# One sum-of-squares proof for a whole range of a parameter: 2 electrons in 3 orbitals of [H₂B···H···H]⁺ with H1 1.21 Å from B and 1.48 Å from H5

The reacting complex [H₂B···H···H]⁺, with H1 1.21 Å from B and 1.48 Å from H5, in a straight line. We keep 2 electrons in 3 localized RHF/def2-SVP orbitals, and freeze the other 6. Filled in the mean field: 1 = σ(B–H1–H5). Empty: 2 = σ*(H1–H5), 3 = σ*(H1–B). Only the repulsion integrals that round to at least 20 millihartree in size are kept, and the mean field of the others is included in h.

H = Σ h_pq E_pq + ½ Σ (pq|rs) (E_pq E_rs − δ_qr E_ps), where E_pq = a†_p↑ a_q↑ + a†_p↓ a_q↓. It is defined by these rounded integrals, in units of 10 millihartree, with h_pq = h_qp and (pq|rs) = (qp|rs) = (rs|pq). Any others are zero.
h11 = −145, h22 = −100, h33 = −61, h12 = −9, h13 = −7, h23 = 9
(11|11) = 56, (11|22) = 42, (11|33) = 51, (22|22) = 61, (22|33) = 31, (33|33) = 55
(12|12) = 11, (13|13) = 11, (23|23) = 2
(11|12) = 9, (11|13) = 7, (11|23) = 5, (22|12) = −9, (22|13) = 7, (22|23) = 3, (33|12) = 11, (33|23) = 3
(12|23) = 2, (13|23) = 4

Bounds in tables are rounded outwards, and gaps and percentages come from the printed numbers. Means, estimates and other approximate numbers below are rounded one at a time, so a list of them can miss its exact total in the last digit, and one that shows as zero may just be small.

Write E12 for E_pq with p = 1 and q = 2, n1 = E11, T12 = E12 + E21 and d1 = n1 (n1 − 1)/2. Consider H + λW for 0 ≤ λ ≤ 1, with
W = −10 T12
At λ = 1 this mixes orbitals 1 and 2, as an electric field would. Let E(λ) be the lowest energy of 2 electrons in a singlet. Bounds on a grid of values give only the chords between them. The aim is a curved lower bound for every λ at once, by interpolating between sums of squares for the two ends.

## The matrices

Use these orthogonal configurations, where |↑↓0⟩ means a†_1↑ a†_2↓ acting on the vacuum, and so on:
φ1 = |200⟩
φ2 = |↑↓0⟩ − |↓↑0⟩
φ3 = |↑0↓⟩ − |↓0↑⟩
φ4 = |020⟩
φ5 = |0↑↓⟩ − |0↓↑⟩
φ6 = |002⟩
Their squared norms form the diagonal matrix G = (1, 2, 2, 1, 2, 1). Measure all energies from −234. The lower triangle of ⟨φi|H + 234|φj⟩, which we now call H, is
φ1: 0
φ2: 0, 84
φ3: 0, 28, 180
φ4: 11, −36, 4, 95
φ5: 0, 4, 12, 24, 212
φ6: 11, 8, −14, 2, 24, 167
The nonzero elements of ⟨φi|W|φj⟩, with i ≥ j, are
W21 = −20, W42 = −20, W53 = −20

## Upper bounds

Any fixed vector x of coefficients has an energy that is linear in λ, and so gives an upper bound for every λ. Diagonalize numerically at the start, the middle and the end, and scale and round each ground state:
x = (100, −5, 0, −14, 2, −6) gives E(λ) ≤ (−22644 + 17200 λ)/10290 ≈ −2.20 + 1.67 λ
x = (100, 9, −2, −7, 1, −7) gives E(λ) ≤ (−8438 − 33400 λ)/10270 ≈ −0.82 − 3.25 λ
x = (100, 25, −4, 3, 0, −8) gives E(λ) ≤ (40635 − 103000 λ)/11355 ≈ 3.58 − 9.07 λ

## The two ends, and the chord

A symmetric matrix is a sum of squares if Gaussian elimination meets only positive pivots, since each step completes one square. Take energies just under the computed ones at the ends, and lower them by small margins that are chosen later:
M = H + 2.26 G has pivots of about 2.3, 89, 176, 28, 194 and 12.
N = H + W + 5.54 G has pivots of about 5.5, 23, 157, 63, 208 and 7.8.
So (1 − λ) M + λ N is a sum of squares too, and E(λ) ≥ −2.26 − 3.28 λ. This says that E is concave. At λ = ½ the chord is about 1.46 below the upper bound, with both rounded outwards as in the table at the end, so there may be room to add κ λ(1 − λ), with κ up to about 5.84.

## Adding a curvature

Multiplying the linear terms by (1 − λ) + λ = 1 gives
(1 − λ) M + λ N − κ λ(1 − λ) G = (1 − λ)² M + λ² N + λ(1 − λ)(M + N − κG).
So it is enough that M + N − κG be positive. But M + N is twice the matrix at λ = ½, measured from the chord, so this allows only about half the room. Here and below, we find the largest κ that works by diagonalizing numerically, and round it down. With κ = 2.89 its pivots are about 4.9, 96, 337, 96, 409 and 0.27.

## Interpolating inside the squares

The other half is lost because (1 − λ)² M + λ² N doesn't vanish on the ground state at λ. Let A and B be the square roots (G^(−½) M G^(−½))^½ G^½ and (G^(−½) N G^(−½))^½ G^½, so that AᵀA = M and BᵀB = N. A nearly annihilates the first ground state and B the last, so if those states are similar, A and B map a state in between to nearly opposite vectors, and C = (1 − λ) A + λ B nearly annihilates it. For any A and B, the matrix above equals
CᵀC + (1 − λ)² (M − AᵀA) + λ² (N − BᵀB) + λ(1 − λ)(M + N − AᵀB − BᵀA − κG).
To leave room for rounding them to one decimal, use M − 0.04 G and N − 0.04 G under the square roots, and multiply A by 0.9 and B by 0.9. Those multiples of G are the margins. To find them and the two factors, we back off in small steps until M − AᵀA and N − BᵀB are positive. We keep the first choice that works, which need not give the best bound. The rows of A are then
(0.3, 0.3, 0, 1, −0.2, 0.7)
(0.2, 8.1, 1.2, −1.5, 0.2, 0.3)
(0, 1.2, 12.1, 0.2, 0.4, −0.4)
(1, −2.1, 0.3, 8.7, 1.1, 0)
(−0.1, 0.2, 0.4, 0.8, 13.2, 0.7)
(0.7, 0.4, −0.6, 0, 0.9, 11.7)
and those of B are
(0.7, −2.5, 0.3, 0.5, −0.1, 0.8)
(−1.7, 7.7, 1.2, −2.2, 0.3, 0.4)
(0.2, 1.2, 12.4, 0.2, −0.3, −0.4)
(0.5, −3.2, 0.4, 8.7, 1.1, 0.1)
(0, 0.3, −0.3, 0.8, 13.4, 0.6)
(0.8, 0.5, −0.6, 0.1, 0.9, 11.8)

M − AᵀA has pivots of about 0.63, 17, 35, 5.7, 33 and 1.5, and N − BᵀB of about 1.2, 3.2, 27, 12, 39 and 1.6. The lower triangle of M + N − AᵀB − BᵀA is
φ1: 5.94
φ2: −3.86, 43.52
φ3: −0.39, 9.83, 71.92
φ4: 5.96, −15.09, 1.13, 37.46
φ5: −1.29, 1.82, 1.04, 8.56, 81.88
φ6: 4.12, 2.23, −5.21, 1.19, 9.54, 63.16
Subtracting κG with κ = 4.39 leaves pivots of about 1.6, 25, 60, 10, 54 and 0.47. That is 75% of the room.

## Result

All the pivots' signs were checked in exact arithmetic, so for every λ from 0 to 1 it is proved that, measured from −234,
E(λ) ≥ −2.26 − 3.28 λ + 4.39 λ(1 − λ).
The table compares this with the best of the three upper bounds, and with diagonalizing in floating point, which isn't part of the proof.

| λ | chord | lower bound | upper bound | computed E |
| --- | --- | --- | --- | --- |
| 0 | −2.26 | −2.26 | −2.20 | −2.21 |
| 0.25 | −3.08 | −2.26 | −1.78 | −2.03 |
| 0.5 | −3.90 | −2.81 | −2.44 | −2.45 |
| 0.75 | −4.72 | −3.90 | −3.26 | −3.59 |
| 1 | −5.54 | −5.54 | −5.49 | −5.50 |

# The same method for 2 electrons in 3 orbitals of [H₂B···H···H]⁺ with H1 1.39 Å from B and 1.01 Å from H5

The reacting complex [H₂B···H···H]⁺, with H1 1.39 Å from B and 1.01 Å from H5, in a straight line. We keep 2 electrons in 3 localized RHF/def2-SVP orbitals, and freeze the other 6. Filled in the mean field: 1 = σ(B–H1–H5). Empty: 2 = σ*(H1–H5), 3 = σ*(H1–B).

H = Σ h_pq E_pq + ½ Σ (pq|rs) (E_pq E_rs − δ_qr E_ps), where E_pq = a†_p↑ a_q↑ + a†_p↓ a_q↓. It is defined by these rounded integrals, in units of 10 millihartree, with h_pq = h_qp and (pq|rs) = (qp|rs) = (rs|pq). Any others are zero.
h11 = −151, h22 = −92, h33 = −73, h12 = −7, h13 = −9, h23 = 19
(11|11) = 59, (11|22) = 55, (11|33) = 44, (22|22) = 64, (22|33) = 35, (33|33) = 53
(12|12) = 14, (13|13) = 9, (23|23) = 3
(11|12) = 7, (11|13) = 9, (11|23) = 4, (22|12) = −5, (22|13) = 11, (22|23) = 2, (33|12) = 9, (33|13) = −4, (33|23) = 3
(12|23) = 5, (13|23) = 2

Consider H + λW for 0 ≤ λ ≤ 1, with
W = −10 T12
At λ = 1 this mixes orbitals 1 and 2, as an electric field would. Let E(λ) be the lowest energy of 2 electrons in a singlet.

## The matrices

Use these orthogonal configurations, where |↑↓0⟩ means a†_1↑ a†_2↓ acting on the vacuum, and so on:
φ1 = |200⟩
φ2 = |↑↓0⟩ − |↓↑0⟩
φ3 = |↑0↓⟩ − |↓0↑⟩
φ4 = |020⟩
φ5 = |0↑↓⟩ − |0↓↑⟩
φ6 = |002⟩
Their squared norms form the diagonal matrix G = (1, 2, 2, 1, 2, 1). Measure all energies from −243. The lower triangle of ⟨φi|H + 243|φj⟩, which we now call H, is
φ1: 0
φ2: 0, 138
φ3: 0, 46, 144
φ4: 14, −24, 10, 123
φ5: 0, 14, 8, 42, 232
φ6: 9, 4, −26, 3, 44, 150
The nonzero elements of ⟨φi|W|φj⟩, with i ≥ j, are
W21 = −20, W42 = −20, W53 = −20

## Upper bounds

Diagonalize numerically at the start, the middle and the end, and scale and round each ground state:
x = (100, −2, 0, −13, 4, −7) gives E(λ) ≤ (−24245 + 6960 λ)/10258 ≈ −2.36 + 0.68 λ
x = (100, 5, −2, −10, 3, −7) gives E(λ) ≤ (−17588 − 17760 λ)/10225 ≈ −1.72 − 1.74 λ
x = (100, 13, −5, −6, 1, −7) gives E(λ) ≤ (4764 − 48680 λ)/10475 ≈ 0.45 − 4.65 λ

## The two ends, and the chord

Take energies just under the computed ones at the ends, and lower them by small margins that are chosen later:
M = H + 2.41 G has pivots of about 2.4, 143, 134, 38, 184 and 8.7.
N = H + W + 4.24 G has pivots of about 4.2, 52, 112, 71, 215 and 7.3.
So (1 − λ) M + λ N is a sum of squares too, and E(λ) ≥ −2.41 − 1.83 λ. At λ = ½ the chord is about 0.75 below the upper bound, with both rounded outwards as in the table at the end, so there may be room to add κ λ(1 − λ), with κ up to about 3.00.

## Adding a curvature

Multiplying the linear terms by (1 − λ) + λ = 1 gives
(1 − λ) M + λ N − κ λ(1 − λ) G = (1 − λ)² M + λ² N + λ(1 − λ)(M + N − κG).
So it is enough that M + N − κG be positive. With κ = 1.46 its pivots are about 5.2, 209, 258, 93, 402 and 1.2.

## Interpolating inside the squares

Let A and B be the square roots (G^(−½) M G^(−½))^½ G^½ and (G^(−½) N G^(−½))^½ G^½, so that AᵀA = M and BᵀB = N.
To leave room for rounding them to one decimal, use M − 0.03 G and N − 0.03 G under the square roots, and multiply A by 0.94 and B by 0.9. The rows of A are then
(0.3, 0.2, 0, 1.2, −0.3, 0.7)
(0.1, 11, 1.9, −0.9, 0.5, 0.2)
(0, 1.9, 11.2, 0.4, 0.3, −0.9)
(1.2, −1.3, 0.6, 10.3, 1.9, 0)
(−0.2, 0.5, 0.3, 1.3, 14.2, 1.3)
(0.7, 0.2, −1.2, 0, 1.8, 11.5)
and those of B are
(0.5, −1.9, 0.3, 0.9, −0.2, 0.7)
(−1.4, 10.3, 1.9, −1.5, 0.6, 0.2)
(0.2, 1.9, 10.9, 0.4, −0.4, −0.8)
(0.9, −2.1, 0.6, 9.9, 1.8, 0)
(−0.1, 0.6, −0.4, 1.3, 13.7, 1.2)
(0.7, 0.3, −1.1, 0, 1.7, 11.1)

M − AᵀA has pivots of about 0.34, 16, 16, 6.1, 13 and 0.15, and N − BᵀB of about 0.68, 13, 19, 12, 40 and 0.92. The lower triangle of M + N − AᵀB − BᵀA is
φ1: 3.45
φ2: −2.03, 50.06
φ3: 0.44, 12.12, 46.8
φ4: 5.18, −8.58, 3.37, 40.15
φ5: −1.37, 5.99, −1.42, 12.22, 74.78
φ6: 2.43, 1.11, −8.07, 2.44, 13.63, 45.73
Subtracting κG with κ = 2.4 leaves pivots of about 1.1, 41, 38, 12, 38 and 1.8. That is 80% of the room.

## Result

All the pivots' signs were checked in exact arithmetic, so for every λ from 0 to 1 it is proved that, measured from −243,
E(λ) ≥ −2.41 − 1.83 λ + 2.4 λ(1 − λ).
The table compares this with the best of the three upper bounds, and with diagonalizing in floating point, which isn't part of the proof.

| λ | chord | lower bound | upper bound | computed E |
| --- | --- | --- | --- | --- |
| 0 | −2.41 | −2.41 | −2.36 | −2.37 |
| 0.25 | −2.87 | −2.42 | −2.19 | −2.32 |
| 0.5 | −3.33 | −2.73 | −2.58 | −2.59 |
| 0.75 | −3.79 | −3.34 | −3.03 | −3.21 |
| 1 | −4.24 | −4.24 | −4.19 | −4.20 |

# The same method for one H–H σ bond and one empty orbital of [H₂B···H···H]⁺ with H1 2.46 Å from B and 0.78 Å from H5

The reacting complex [H₂B···H···H]⁺, with H1 2.46 Å from B and 0.78 Å from H5, in a straight line. We keep 2 electrons in 3 localized RHF/def2-SVP orbitals, and freeze the other 6. Filled in the mean field: 1 = σ(H1–H5). Empty: 2 = σ*(H1–H5), 3 = p(B). Only the repulsion integrals that round to at least 20 millihartree in size are kept, and the mean field of the others is included in h.

H = Σ h_pq E_pq + ½ Σ (pq|rs) (E_pq E_rs − δ_qr E_ps), where E_pq = a†_p↑ a_q↑ + a†_p↓ a_q↓. It is defined by these rounded integrals, in units of 10 millihartree, with h_pq = h_qp and (pq|rs) = (qp|rs) = (rs|pq). Any others are zero.
h11 = −143, h22 = −75, h33 = −68, h12 = −2, h13 = −7, h23 = 9
(11|11) = 63, (11|22) = 61, (11|33) = 24, (22|22) = 64, (22|33) = 23, (33|33) = 51
(12|12) = 16, (13|13) = 2
(11|12) = 2, (11|13) = 7, (22|12) = −2, (22|13) = 6, (33|12) = 4, (33|13) = −4
(12|23) = 2

Consider H + λW for 0 ≤ λ ≤ 1, with
W = −10 T12
At λ = 1 this mixes orbitals 1 and 2, as an electric field would. Let E(λ) be the lowest energy of 2 electrons in a singlet.

## The matrices

Use these orthogonal configurations, where |↑↓0⟩ means a†_1↑ a†_2↓ acting on the vacuum, and so on:
φ1 = |200⟩
φ2 = |↑↓0⟩ − |↓↑0⟩
φ3 = |↑0↓⟩ − |↓0↑⟩
φ4 = |020⟩
φ5 = |0↑↓⟩ − |0↓↑⟩
φ6 = |002⟩
Their squared norms form the diagonal matrix G = (1, 2, 2, 1, 2, 1). Measure all energies from −223. The lower triangle of ⟨φi|H + 223|φj⟩, which we now call H, is
φ1: 0
φ2: 0, 164
φ3: 0, 18, 76
φ4: 16, −8, 4, 137
φ5: 0, 2, 4, 18, 206
φ6: 2, 0, −22, 0, 18, 138
The nonzero elements of ⟨φi|W|φj⟩, with i ≥ j, are
W21 = −20, W42 = −20, W53 = −20

## Upper bounds

Diagonalize numerically at the start, the middle and the end, and scale and round each ground state:
x = (100, −1, 0, −12, 1, −2) gives E(λ) ≤ (−19250 + 3520 λ)/10152 ≈ −1.90 + 0.35 λ
x = (100, 5, −1, −11, 1, −2) gives E(λ) ≤ (−14245 − 17760 λ)/10179 ≈ −1.40 − 1.74 λ
x = (100, 10, −2, −9, 1, −2) gives E(λ) ≤ (−725 − 36320 λ)/10295 ≈ −0.07 − 3.53 λ

## The two ends, and the chord

Take energies just under the computed ones at the ends, and lower them by small margins that are chosen later:
M = H + 1.93 G has pivots of about 1.9, 168, 78, 5.6, 153 and 60.
N = H + W + 3.65 G has pivots of about 3.7, 62, 78, 11, 193 and 68.
So (1 − λ) M + λ N is a sum of squares too, and E(λ) ≥ −1.93 − 1.72 λ. At λ = ½ the chord is about 0.52 below the upper bound, with both rounded outwards as in the table at the end, so there may be room to add κ λ(1 − λ), with κ up to about 2.08.

## Adding a curvature

Multiplying the linear terms by (1 − λ) + λ = 1 gives
(1 − λ) M + λ N − κ λ(1 − λ) G = (1 − λ)² M + λ² N + λ(1 − λ)(M + N − κG).
So it is enough that M + N − κG be positive. With κ = 1.03 its pivots are about 4.6, 249, 156, 9.2, 296 and 11.

## Interpolating inside the squares

Let A and B be the square roots (G^(−½) M G^(−½))^½ G^½ and (G^(−½) N G^(−½))^½ G^½, so that AᵀA = M and BᵀB = N.
To leave room for rounding them to one decimal, use M − 0.02 G and N − 0.04 G under the square roots, and multiply A by 0.9 and B by 0.9. The rows of A are then
(0.2, 0.1, 0, 1.2, −0.1, 0.2)
(0, 11.6, 0.8, −0.3, 0.1, 0)
(0, 0.8, 7.9, 0.1, 0.2, −0.8)
(1.2, −0.4, 0.2, 10.5, 0.7, 0)
(−0.1, 0.1, 0.2, 0.5, 13, 0.5)
(0.2, 0, −1.1, 0, 0.7, 10.6)
and those of B are
(0.4, −1.8, 0.1, 1.1, −0.1, 0.2)
(−1.2, 11.6, 0.8, −0.8, 0.1, 0)
(0.1, 0.8, 8.1, 0.2, −0.6, −0.8)
(1.1, −1.1, 0.2, 10.6, 0.7, 0)
(−0.1, 0.1, −0.6, 0.5, 13.1, 0.5)
(0.2, 0, −1.1, 0, 0.7, 10.7)

M − AᵀA has pivots of about 0.40, 32, 15, 0.38, 34 and 23, and N − BᵀB of about 0.78, 8.8, 14, 1.1, 25 and 24. The lower triangle of M + N − AᵀB − BᵀA is
φ1: 2.68
φ2: −4.06, 68.22
φ3: 0.09, 4.97, 31.64
φ4: 6.76, −5.74, 2.35, 53.32
φ5: 0.88, 0.27, −2.59, 8.54, 80.8
φ6: −0.2, 1.52, −7.59, −0.72, 7.76, 52.88
Subtracting κG with κ = 1.62 leaves pivots of about 1.1, 49, 28, 0.37, 71 and 48. That is 78% of the room.

## Result

All the pivots' signs were checked in exact arithmetic, so for every λ from 0 to 1 it is proved that, measured from −223,
E(λ) ≥ −1.93 − 1.72 λ + 1.62 λ(1 − λ).
The table compares this with the best of the three upper bounds, and with diagonalizing in floating point, which isn't part of the proof.

| λ | chord | lower bound | upper bound | computed E |
| --- | --- | --- | --- | --- |
| 0 | −1.93 | −1.93 | −1.89 | −1.90 |
| 0.25 | −2.36 | −2.06 | −1.83 | −1.97 |
| 0.5 | −2.79 | −2.39 | −2.27 | −2.27 |
| 0.75 | −3.22 | −2.92 | −2.71 | −2.82 |
| 1 | −3.65 | −3.65 | −3.59 | −3.61 |

# The same method for the π electrons of thionitrous acid with its N–S–H angle at 80°

Thionitrous acid (HNOS, SMILES SN=O), with its N–S–H angle set to 80°. Bond lengths in Å: N–O 1.20. We keep 4 electrons in 3 localized RHF/cc-pVDZ orbitals, and freeze the other 28. Filled in the mean field: 1 = π(N–O), 2 = p(S). Empty: 3 = π*(N–O). Only the repulsion integrals that round to at least 20 millihartree in size are kept, and the mean field of the others is included in h.

H = Σ h_pq E_pq + ½ Σ (pq|rs) (E_pq E_rs − δ_qr E_ps), where E_pq = a†_p↑ a_q↑ + a†_p↓ a_q↓. It is defined by these rounded integrals, in units of 10 millihartree, with h_pq = h_qp and (pq|rs) = (qp|rs) = (rs|pq). Any others are zero.
h11 = −169, h22 = −138, h33 = −132, h12 = −7, h13 = −2, h23 = −7
(11|11) = 59, (11|22) = 25, (11|33) = 55, (22|22) = 45, (22|33) = 28, (33|33) = 58
(13|13) = 17, (23|23) = 3
(11|13) = −6, (11|23) = 8, (22|13) = 4, (22|23) = −5, (33|13) = 2, (33|23) = 8
(12|13) = 4

Consider H + λW for 0 ≤ λ ≤ 1, with
W = −204 − 60 n1 − 43 n2 + 14 n3 − 7 T12 − H
At λ = 1 this replaces H by its spin-averaged Fock operator, with a constant that keeps the mean-field energy fixed. Perturbation theory follows this path backwards, starting at λ = 1 and switching the correlation on. Let E(λ) be the lowest energy of 4 electrons in a singlet.

## The matrices

Use these orthogonal configurations, where |2↑↓⟩ means a†_1↑ a†_1↓ a†_2↑ a†_3↓ acting on the vacuum, and so on:
φ1 = |220⟩
φ2 = |2↑↓⟩ − |2↓↑⟩
φ3 = |202⟩
φ4 = |↑2↓⟩ − |↓2↑⟩
φ5 = |↑↓2⟩ − |↓↑2⟩
φ6 = |022⟩
Their squared norms form the diagonal matrix G = (1, 2, 1, 2, 2, 1). Measure all energies from −410. The lower triangle of ⟨φi|H + 410|φj⟩, which we now call H, is
φ1: 0
φ2: 0, 70
φ3: 3, 26, 111
φ4: 0, 14, 0, 106
φ5: 0, 4, −14, 8, 136
φ6: 17, −8, 0, 16, −14, 79
and that of ⟨φi|W|φj⟩ is
φ1: 0
φ2: 0, 44
φ3: −3, −26, 3
φ4: 0, 0, 0, 42
φ5: 0, −4, 0, −8, 126
φ6: −17, 8, 0, −16, 0, 69

## Upper bounds

Diagonalize numerically at the start, the middle and the end, and scale and round each ground state:
x = (50, −1, −1, 2, −1, −11) gives E(λ) ≤ (−9944 + 28542 λ)/2634 ≈ −3.78 + 10.84 λ
x = (100, 0, −1, 1, −1, −8) gives E(λ) ≤ (−22915 + 32659 λ)/10069 ≈ −2.28 + 3.24 λ
x = (1, 0, 0, 0, 0, 0) gives E(λ) ≤ 0

## The two ends, and the chord

Take energies just under the computed ones at the ends, and lower them by small margins that are chosen later:
M = H + 3.84 G has pivots of about 3.8, 78, 104, 111, 141 and 1.2.
N = H + W + 0.03 G has pivots of about 0.030, 114, 114, 146, 260 and 147.
So (1 − λ) M + λ N is a sum of squares too, and E(λ) ≥ −3.84 + 3.81 λ. At λ = ½ the chord is about 1.29 below the upper bound, with both rounded outwards as in the table at the end, so there may be room to add κ λ(1 − λ), with κ up to about 5.16.

## Adding a curvature

Multiplying the linear terms by (1 − λ) + λ = 1 gives
(1 − λ) M + λ N − κ λ(1 − λ) G = (1 − λ)² M + λ² N + λ(1 − λ)(M + N − κG).
So it is enough that M + N − κG be positive. With κ = 2.54 its pivots are about 1.3, 187, 216, 252, 397 and 0.41.

## Interpolating inside the squares

Let A and B be the square roots (G^(−½) M G^(−½))^½ G^½ and (G^(−½) N G^(−½))^½ G^½, so that AᵀA = M and BᵀB = N.
To leave room for rounding them to one decimal, use M − 0.05 G and N − 0.02 G under the square roots, and multiply A by 0.94 and B by 0.97. The rows of A are then
(0.5, 0.1, 0.3, −0.2, 0.2, 1.7)
(0.1, 8.1, 1, 0.7, 0.2, −0.4)
(0.3, 1.5, 10, 0, −0.7, 0)
(−0.2, 0.7, 0, 9.9, 0.4, 0.7)
(0.1, 0.2, −0.5, 0.4, 11.2, −0.6)
(1.7, −0.5, 0, 1, −0.8, 8.3)
and those of B are
(0.1, 0, 0, 0, 0, 0)
(0, 10.3, 0, 0.6, 0, 0)
(0, 0, 10.3, 0, −0.6, 0)
(0, 0.6, 0, 11.8, 0, 0)
(0, 0, −0.4, 0, 15.7, −0.4)
(0, 0, 0, 0, −0.6, 11.8)

M − AᵀA has pivots of about 0.55, 8.8, 13, 13, 16 and 0.066, and N − BᵀB of about 0.020, 7.6, 7.8, 8.4, 15 and 8.6. The lower triangle of M + N − AᵀB − BᵀA is
φ1: 3.77
φ2: −0.92, 24.04
φ3: −0.08, 0.33, 22.47
φ4: 2.32, 1.73, −0.44, 27.26
φ5: −0.39, −0.84, −2.46, −2.52, 52.26
φ6: −3.19, 1.68, −0.44, −3.66, 0.32, 34.51
Subtracting κG with κ = 3.2 leaves pivots of about 0.57, 16, 19, 9.6, 45 and 1.1. That is 62% of the room.

## Result

All the pivots' signs were checked in exact arithmetic, so for every λ from 0 to 1 it is proved that, measured from −410,
E(λ) ≥ −3.84 + 3.81 λ + 3.2 λ(1 − λ).
The table compares this with the best of the three upper bounds, and with diagonalizing in floating point, which isn't part of the proof.

| λ | chord | lower bound | upper bound | computed E |
| --- | --- | --- | --- | --- |
| 0 | −3.84 | −3.84 | −3.77 | −3.78 |
| 0.25 | −2.89 | −2.29 | −1.46 | −1.76 |
| 0.5 | −1.94 | −1.14 | −0.65 | −0.66 |
| 0.75 | −0.99 | −0.39 | 0.00 | −0.14 |
| 1 | −0.03 | −0.03 | 0.00 | 0.00 |

# The same method for the π electrons of thionitrous acid with its N–S–H angle at 160°

Thionitrous acid (HNOS, SMILES SN=O), with its N–S–H angle set to 160°. Bond lengths in Å: N–O 1.20. We keep 4 electrons in 3 localized RHF/cc-pVDZ orbitals, and freeze the other 28. Filled in the mean field: 1 = π(N–O), 2 = p(S). Empty: 3 = π*(N–O). Only the repulsion integrals that round to at least 20 millihartree in size are kept, and the mean field of the others is included in h.

H = Σ h_pq E_pq + ½ Σ (pq|rs) (E_pq E_rs − δ_qr E_ps), where E_pq = a†_p↑ a_q↑ + a†_p↓ a_q↓. It is defined by these rounded integrals, in units of 10 millihartree, with h_pq = h_qp and (pq|rs) = (qp|rs) = (rs|pq). Any others are zero.
h11 = −173, h22 = −135, h33 = −136, h12 = −7, h13 = −1, h23 = −9
(11|11) = 60, (11|22) = 26, (11|33) = 54, (22|22) = 44, (22|33) = 30, (33|33) = 56
(12|12) = 2, (13|13) = 17, (23|23) = 5
(11|13) = −7, (11|23) = 10, (22|13) = 4, (22|23) = −5, (33|12) = 2, (33|13) = 3, (33|23) = 9
(12|13) = 5

Consider H + λW for 0 ≤ λ ≤ 1, with
W = −204 − 63 n1 − 41 n2 + 10 n3 − 7 T12 + T23 − H
At λ = 1 this replaces H by its spin-averaged Fock operator, with a constant that keeps the mean-field energy fixed. Perturbation theory follows this path backwards, starting at λ = 1 and switching the correlation on. Let E(λ) be the lowest energy of 4 electrons in a singlet.

## The matrices

Use these orthogonal configurations, where |2↑↓⟩ means a†_1↑ a†_1↓ a†_2↑ a†_3↓ acting on the vacuum, and so on:
φ1 = |220⟩
φ2 = |2↑↓⟩ − |2↓↑⟩
φ3 = |202⟩
φ4 = |↑2↓⟩ − |↓2↑⟩
φ5 = |↑↓2⟩ − |↓↑2⟩
φ6 = |022⟩
Their squared norms form the diagonal matrix G = (1, 2, 1, 2, 2, 1). Measure all energies from −412. The lower triangle of ⟨φi|H + 412|φj⟩, which we now call H, is
φ1: 0
φ2: 2, 62
φ3: 5, 30, 92
φ4: 0, 10, 0, 106
φ5: 0, 2, −6, 10, 124
φ6: 17, −10, 2, 20, −6, 80
and that of ⟨φi|W|φj⟩ is
φ1: 0
φ2: 0, 40
φ3: −5, −28, 10
φ4: 0, 4, 0, 40
φ5: 0, −2, −8, −12, 124
φ6: −17, 10, −2, −20, −8, 66

## Upper bounds

Diagonalize numerically at the start, the middle and the end, and scale and round each ground state:
x = (100, −5, −3, 4, −1, −22) gives E(λ) ≤ (−42198 + 115730 λ)/10577 ≈ −3.99 + 10.94 λ
x = (100, −3, −2, 1, −1, −8) gives E(λ) ≤ (−24688 + 34216 λ)/10090 ≈ −2.45 + 3.39 λ
x = (50, −1, 0, 0, 0, 0) gives E(λ) ≤ (−138 + 40 λ)/2502 ≈ −0.06 + 0.02 λ

## The two ends, and the chord

Take energies just under the computed ones at the ends, and lower them by small margins that are chosen later:
M = H + 4.02 G has pivots of about 4.0, 69, 79, 112, 131 and 0.57.
N = H + W + 0.06 G has pivots of about 0.060, 35, 102, 141, 246 and 145.
So (1 − λ) M + λ N is a sum of squares too, and E(λ) ≥ −4.02 + 3.96 λ. At λ = ½ the chord is about 1.29 below the upper bound, with both rounded outwards as in the table at the end, so there may be room to add κ λ(1 − λ), with κ up to about 5.16.

## Adding a curvature

Multiplying the linear terms by (1 − λ) + λ = 1 gives
(1 − λ) M + λ N − κ λ(1 − λ) G = (1 − λ)² M + λ² N + λ(1 − λ)(M + N − κG).
So it is enough that M + N − κG be positive. With κ = 2.56 its pivots are about 1.5, 157, 177, 251, 372 and 0.79.

## Interpolating inside the squares

Let A and B be the square roots (G^(−½) M G^(−½))^½ G^½ and (G^(−½) N G^(−½))^½ G^½, so that AᵀA = M and BᵀB = N.
To leave room for rounding them to one decimal, use M − 0.02 G and N − 0.02 G under the square roots, and multiply A by 0.9 and B by 0.97. The rows of A are then
(0.5, 0.4, 0.4, −0.3, 0.1, 1.7)
(0.3, 7.3, 1.2, 0.5, 0.1, −0.5)
(0.4, 1.8, 8.7, 0, −0.3, 0.1)
(−0.2, 0.5, 0, 9.5, 0.4, 0.8)
(0.1, 0.1, −0.2, 0.4, 10.3, −0.2)
(1.7, −0.7, 0.1, 1.2, −0.3, 8)
and those of B are
(0, 0.3, 0, 0, 0, 0)
(0.2, 9.8, 0.1, 0.6, 0, 0)
(0, 0.1, 9.8, 0, −0.6, 0)
(0, 0.6, 0, 11.7, −0.1, 0)
(0, 0, −0.5, −0.1, 15.3, −0.4)
(0, 0, 0, 0, −0.6, 11.7)

M − AᵀA has pivots of about 0.58, 13, 15, 21, 25 and 0.082, and N − BᵀB of about 0.020, 5.5, 5.7, 7.8, 13 and 8.9. The lower triangle of M + N − AᵀB − BᵀA is
φ1: 3.96
φ2: −0.47, 27.88
φ3: 0.86, 0.93, 27.12
φ4: 2.07, 3.27, −0.59, 37.34
φ5: −0.31, −0.04, −3.58, −0.16, 64.34
φ6: −2.75, 2.13, −0.28, −2.96, −4.37, 42.72
Subtracting κG with κ = 3.59 leaves pivots of about 0.37, 20, 21, 15, 56 and 1.9. That is 70% of the room.

## Result

All the pivots' signs were checked in exact arithmetic, so for every λ from 0 to 1 it is proved that, measured from −412,
E(λ) ≥ −4.02 + 3.96 λ + 3.59 λ(1 − λ).
The table compares this with the best of the three upper bounds, and with diagonalizing in floating point, which isn't part of the proof.

| λ | chord | lower bound | upper bound | computed E |
| --- | --- | --- | --- | --- |
| 0 | −4.02 | −4.02 | −3.98 | −3.99 |
| 0.25 | −3.03 | −2.36 | −1.59 | −1.91 |
| 0.5 | −2.04 | −1.15 | −0.75 | −0.76 |
| 0.75 | −1.05 | −0.38 | −0.04 | −0.20 |
| 1 | −0.06 | −0.06 | −0.03 | −0.04 |

# The same method for the π electrons of thionitrous acid with its N–S–H angle at 180°

Thionitrous acid (HNOS, SMILES SN=O), with its N–S–H angle set to 180°. Bond lengths in Å: S–N 1.68; N–O 1.20. We keep 4 electrons in 3 localized RHF/cc-pVDZ orbitals, and freeze the other 28. Filled in the mean field: 1 = π(N–O), 2 = p(S). Empty: 3 = π*(S–N–O). Only the repulsion integrals that round to at least 20 millihartree in size are kept, and the mean field of the others is included in h.

H = Σ h_pq E_pq + ½ Σ (pq|rs) (E_pq E_rs − δ_qr E_ps), where E_pq = a†_p↑ a_q↑ + a†_p↓ a_q↓. It is defined by these rounded integrals, in units of 10 millihartree, with h_pq = h_qp and (pq|rs) = (qp|rs) = (rs|pq). Any others are zero.
h11 = −177, h22 = −135, h33 = −139, h12 = −8, h13 = 1, h23 = 11
(11|11) = 60, (11|22) = 27, (11|33) = 53, (22|22) = 43, (22|33) = 32, (33|33) = 54
(12|12) = 2, (13|13) = 16, (23|23) = 6
(11|13) = 7, (11|23) = −11, (22|13) = −4, (22|23) = 5, (33|12) = 2, (33|13) = −3, (33|23) = −9
(12|13) = −5

Consider H + λW for 0 ≤ λ ≤ 1, with
W = −207 − 65 n1 − 40 n2 + 9 n3 − 8 T12 − T23 − H
At λ = 1 this replaces H by its spin-averaged Fock operator, with a constant that keeps the mean-field energy fixed. Perturbation theory follows this path backwards, starting at λ = 1 and switching the correlation on. Let E(λ) be the lowest energy of 4 electrons in a singlet.

## The matrices

Use these orthogonal configurations, where |2↑↓⟩ means a†_1↑ a†_1↓ a†_2↑ a†_3↓ acting on the vacuum, and so on:
φ1 = |220⟩
φ2 = |2↑↓⟩ − |2↓↑⟩
φ3 = |202⟩
φ4 = |↑2↓⟩ − |↓2↑⟩
φ5 = |↑↓2⟩ − |↓↑2⟩
φ6 = |022⟩
Their squared norms form the diagonal matrix G = (1, 2, 1, 2, 2, 1). Measure all energies from −417. The lower triangle of ⟨φi|H + 417|φj⟩, which we now call H, is
φ1: 0
φ2: −2, 58
φ3: 6, −30, 79
φ4: 0, 12, 0, 106
φ5: 0, −2, −8, −12, 116
φ6: 16, 10, 2, −20, −8, 82
and that of ⟨φi|W|φj⟩ is
φ1: 0
φ2: 0, 40
φ3: −6, 28, 19
φ4: 0, 4, 0, 42
φ5: 0, 2, −8, 14, 130
φ6: −16, −10, −2, 20, −8, 66

## Upper bounds

Diagonalize numerically at the start, the middle and the end, and scale and round each ground state:
x = (50, 2, −3, −2, −1, −10) gives E(λ) ≤ (−9581 + 25581 λ)/2627 ≈ −3.65 + 9.74 λ
x = (100, 3, −3, −1, −1, −7) gives E(λ) ≤ (−22047 + 29881 λ)/10080 ≈ −2.19 + 2.96 λ
x = (50, 1, 0, 0, 0, 0) gives E(λ) ≤ (−142 + 40 λ)/2502 ≈ −0.06 + 0.02 λ

## The two ends, and the chord

Take energies just under the computed ones at the ends, and lower them by small margins that are chosen later:
M = H + 3.69 G has pivots of about 3.7, 64, 62, 111, 121 and 1.0.
N = H + W + 0.07 G has pivots of about 0.070, 41, 98, 142, 243 and 147.
So (1 − λ) M + λ N is a sum of squares too, and E(λ) ≥ −3.69 + 3.62 λ. At λ = ½ the chord is about 1.18 below the upper bound, with both rounded outwards as in the table at the end, so there may be room to add κ λ(1 − λ), with κ up to about 4.72.

## Adding a curvature

Multiplying the linear terms by (1 − λ) + λ = 1 gives
(1 − λ) M + λ N − κ λ(1 − λ) G = (1 − λ)² M + λ² N + λ(1 − λ)(M + N − κG).
So it is enough that M + N − κG be positive. With κ = 2.34 its pivots are about 1.4, 148, 152, 251, 361 and 0.25.

## Interpolating inside the squares

Let A and B be the square roots (G^(−½) M G^(−½))^½ G^½ and (G^(−½) N G^(−½))^½ G^½, so that AᵀA = M and BᵀB = N.
To leave room for rounding them to one decimal, use M − 0.03 G and N − 0.02 G under the square roots, and multiply A by 0.9 and B by 0.97. The rows of A are then
(0.5, −0.3, 0.5, 0.3, 0.1, 1.5)
(−0.2, 7, −1.3, 0.6, −0.1, 0.5)
(0.5, −1.9, 8.1, 0, −0.4, 0.1)
(0.2, 0.6, 0, 9.5, −0.5, −0.8)
(0.1, −0.1, −0.3, −0.5, 10, −0.3)
(1.5, 0.7, 0.1, −1.2, −0.5, 8.1)
and those of B are
(0.1, −0.3, 0, 0, 0, 0)
(−0.2, 9.6, −0.1, 0.7, 0, 0)
(0, −0.1, 9.6, 0, −0.7, 0)
(0, 0.7, 0, 11.8, 0.1, 0)
(0, 0, −0.5, 0.1, 15.2, −0.5)
(0, 0, 0, 0, −0.7, 11.8)

M − AᵀA has pivots of about 0.85, 11, 11, 20, 22 and 0.0044, and N − BᵀB of about 0.020, 5.3, 5.6, 7.0, 14 and 8.6. The lower triangle of M + N − AᵀB − BᵀA is
φ1: 3.58
φ2: −0.59, 27.72
φ3: 0.92, 0.33, 24.68
φ4: −2.14, 3.71, 0.75, 36.58
φ5: −0.17, −0.08, −4.87, 0.78, 64.36
φ6: −1.7, −2.09, −0.39, 3.03, −2.72, 42.3
Subtracting κG with κ = 3.31 leaves pivots of about 0.27, 20, 18, 9.2, 56 and 4.8. That is 70% of the room.

## Result

All the pivots' signs were checked in exact arithmetic, so for every λ from 0 to 1 it is proved that, measured from −417,
E(λ) ≥ −3.69 + 3.62 λ + 3.31 λ(1 − λ).
The table compares this with the best of the three upper bounds, and with diagonalizing in floating point, which isn't part of the proof.

| λ | chord | lower bound | upper bound | computed E |
| --- | --- | --- | --- | --- |
| 0 | −3.69 | −3.69 | −3.64 | −3.65 |
| 0.25 | −2.79 | −2.17 | −1.44 | −1.76 |
| 0.5 | −1.88 | −1.06 | −0.70 | −0.71 |
| 0.75 | −0.98 | −0.36 | −0.04 | −0.19 |
| 1 | −0.07 | −0.07 | −0.04 | −0.04 |